Casimir bounds for Mn₆ as a 6-site fragment of the honeycomb lattice

Sites 1, 2, 3, 5, 6 are Mn²⁺ (s = 5/2); site 4 is Mn³⁺ (s = 2). H = Σ J Sᵢ·Sⱼ over 5 bonds (model values, cm⁻¹):
J = 6 on 3–4
J = −4 on 2–4, 4–5
J = 3 on 1–2, 5–6
Bound E₀, the lowest of its 38,880 energies, by splitting H into solvable pieces.

Bounds are rounded outwards (lower ones down, upper ones up). Gaps, the slack and its shares come from the printed numbers.

If H is a sum of pieces, E₀ is at least the sum of their lowest eigenvalues. S(A) sums the spins on the sites A, so S(A)² = Σ s(s+1) + 2Σ Sᵢ·Sⱼ. Two such spins of sizes a and b, coupled to c (written a ⊗ b → c), have S(A)·S(B) = [c(c+1) − a(a+1) − b(b+1)]/2. Images are under (1 6)(2 5).

Minimizing each bond, E₀ ≥ −2×3×(5/2)×(5/2 + 1) − 2×4×2×(5/2) − 6×2×(5/2 + 1) = −134.5. Stars such as S₄·S(2,3,5) gain nothing.

Any state's mean energy bounds E₀ from above. A collinear state with 2, 4, 5 down satisfies every bond and gives −30 − 2×20 − 2×18.75 = −107.5. In a coupled state Sᵢ acts as gᵢS(A) (projection theorem), with g = 1 at first. Joining A to B adds the energy K times the product S(A)·S(B), where K = Σ J gᵢgⱼ over the bonds between them:
  Align S(1,3,6) to 15/2: g = 1/3.
  Align S(2,4,5) to 7: g = 2/7 for s = 2 and 5/14 for s = 5/2, inner bonds −2×4×5 = −40.
  S(1,3,6) with S(2,4,5), 15/2 ⊗ 7 → 1/2: product (0.75 − 63.75 − 56)/2 = −59.5, K = 2×3×(1/3)×(5/14) + 6×(2/7)×(1/3) = 9/7, energy −76.5.
So E₀ ≤ −40 − 76.5 = −116.5, with S = 1/2.

method | certified E₀ | relative gap to −123.05
5 bonds | ≥ −134.50 | 9.3%
+ 6 stars | ≥ −134.50 | 9.3%
+ mixtures of S(A)², S(B)², S(A)·S(B) (<0.1 s) | ≥ −134.50 | 9.3%
SDP, ⟨O†O⟩ ≥ 0 for O linear in the spins (9 moments, <0.1 s) | ≥ −153.94 | 25%
SDP, O quadratic (75 moments, <0.1 s) | ≥ −123.44 | 0.32%
collinear | ≤ −107.50 | 13%
coupled | ≤ −116.50 | 5.3%
diagonalization (blocks ≤ 530, 0.3 s) | −123.06 to −123.05 | 0

Uncertified ⟨Sᵢ·Sⱼ⟩, averaged over images, in the ground state (coupled state in brackets): −8.04 (−7.08) on 1–2, 4.55 (5.00) on 2–4, −6.40 (−5.67) on 3–4. The last split's slack, −123.05 + 134.5 = 11.45, divides among its pieces by how far their means in that state (from unrounded correlations) exceed their minima:
piece | mean | minimum | share with images
3 S₁·S₂ | −24.13 | −26.25 | 37%
6 S₃·S₄ | −38.4 | −42 | 31%
−4 S₂·S₄ | −18.21 | −20 | 31%
Rounding makes the shares total 99%.

Diagonalization finds S = 1/2 for the ground state. It puts other total spins, led by 3/2, above −121.00, so at least 2.05 cm⁻¹ higher.